A renormalized lower bound for the XYZ chain

Each site n ∈ ℤ has a spin ½, with Pauli matrices Xₙ, Yₙ, Zₙ, and

H = Σₙ [XₙXₙ₊₁ + 0.25 YₙYₙ₊₁ + 0.75 ZₙZₙ₊₁].

Bound the ground-state energy per site, e, by consistent marginals that a matrix-product tensor compresses.

Bounds are rounded outwards (lower ones down, upper ones up). Gaps come from the printed numbers.

Turning every second spin by π about y makes the summand −XₙXₙ₊₁ + 0.25 YₙYₙ₊₁ − 0.75 ZₙZₙ₊₁, and all below is in that frame. Take the matrix-product state with A(↑) = [[6, −3], [−3, 1]] and A(↓) = [[6, 3], [3, 1]]. On the entries 11, 12, 22 of a symmetric M, its transfer map M → ΣAMAᵀ is [[72, 0, 18], [0, 30, 0], [18, 0, 2]], with leading eigenvalue 37 + √1549 ≈ 76.36. Contracting with the fixed point [[0.805, 0], [0, 0.195]] (shown rounded) on both sides gives ⟨XₙXₙ₊₁⟩ = 0.79103, ⟨YₙYₙ₊₁⟩ = −0.38675 and ⟨ZₙZₙ₊₁⟩ = 0.45452, so e ≤ −1.2286. Bond dimension χ = 48 gives e ≤ −1.2420. The best product state found has −1.0000, which puts the correlation energy at about 0.2420. Gaps to −1.2420, in brackets below, are fractions of that.

Minimizing the energy over density matrices of a window whose left and right marginals agree gives e ≥ −2.00001 on 2 sites (313%), −1.378 on 3 (56%), −1.378 on 4 (56%), −1.296 on 5 (22%), −1.296 on 6 (22%), −1.270 on 7 (12%) and −1.270 on 8 (12%), the last in 14 s.

Beyond six sites, keep only ω = (1⊗W⊗1)ρ(1⊗W⊗1)ᵀ, of side 4χ², where W sends the inner spins to the product of their matrices: ↑↑ → [[45, −21], [−21, 10]], ↑↓ → [[27, 15], [−15, −8]], ↓↑ → [[27, −15], [15, −8]], ↓↓ → [[45, 21], [21, 10]], and so on. If R and L multiply in one more spin's matrix on the right and on the left, the next length's ω′ ⪰ 0 has tr_right ω′ = (1⊗R)ω(1⊗R)ᵀ and tr_left ω′ = (L⊗1)ω(L⊗1)ᵀ. The state is also averaged over the rotation by π about z and the rotation by π about x, which the six-site ρ must respect. The true state meets all these conditions whatever the tensor, so each entry below is a lower bound on e. A column ends when it stalls, closes the gap or reaches a preset length.

sites | side of ρ | the tensor above | a χ = 3 tensor with energy −1.2392 | a χ = 4 tensor with energy −1.2411
8 | 256 | −1.270 (12%), 0.1 s | −1.270 (12%), 0.4 s | −1.270 (12%), 3 s
12 | 4096 | −1.261 (7.9%), 0.2 s | −1.253 (4.5%), 1 s | −1.253 (4.5%), 16 s
16 | 65536 | −1.261 (7.9%), 0.4 s | −1.2485 (2.7%), 2 s | −1.2472 (2.1%), 29 s
24 | 2²⁴ | −1.261 (7.9%), 0.6 s | −1.2467 (1.9%), 4 s | −1.2445 (1.0%), 37 s
32 | 2³² | not run | −1.2465 (1.9%), 6 s | not run

Compression leaves a gap of 0.0025 at best in this table, 11 times smaller than the 0.0280 of eight full sites. A random χ = 2 tensor gives −1.259 (7.0%) on 12 sites, which beats the tensor above there. Altogether −1.2445 ≤ e ≤ −1.2420. The lower bound comes from the table's entry for 24 sites and χ = 4, and the upper from the state with χ = 48, by separate certificates that are not printed.

uncertified mean, in the turned frame | optimum on 24 sites, χ = 4 | a trial state of large χ
XₙXₙ₊₁ | 0.7643 | 0.7740
YₙYₙ₊₁ | −0.4279 | −0.4195
ZₙZₙ₊₁ | 0.4977 | 0.4843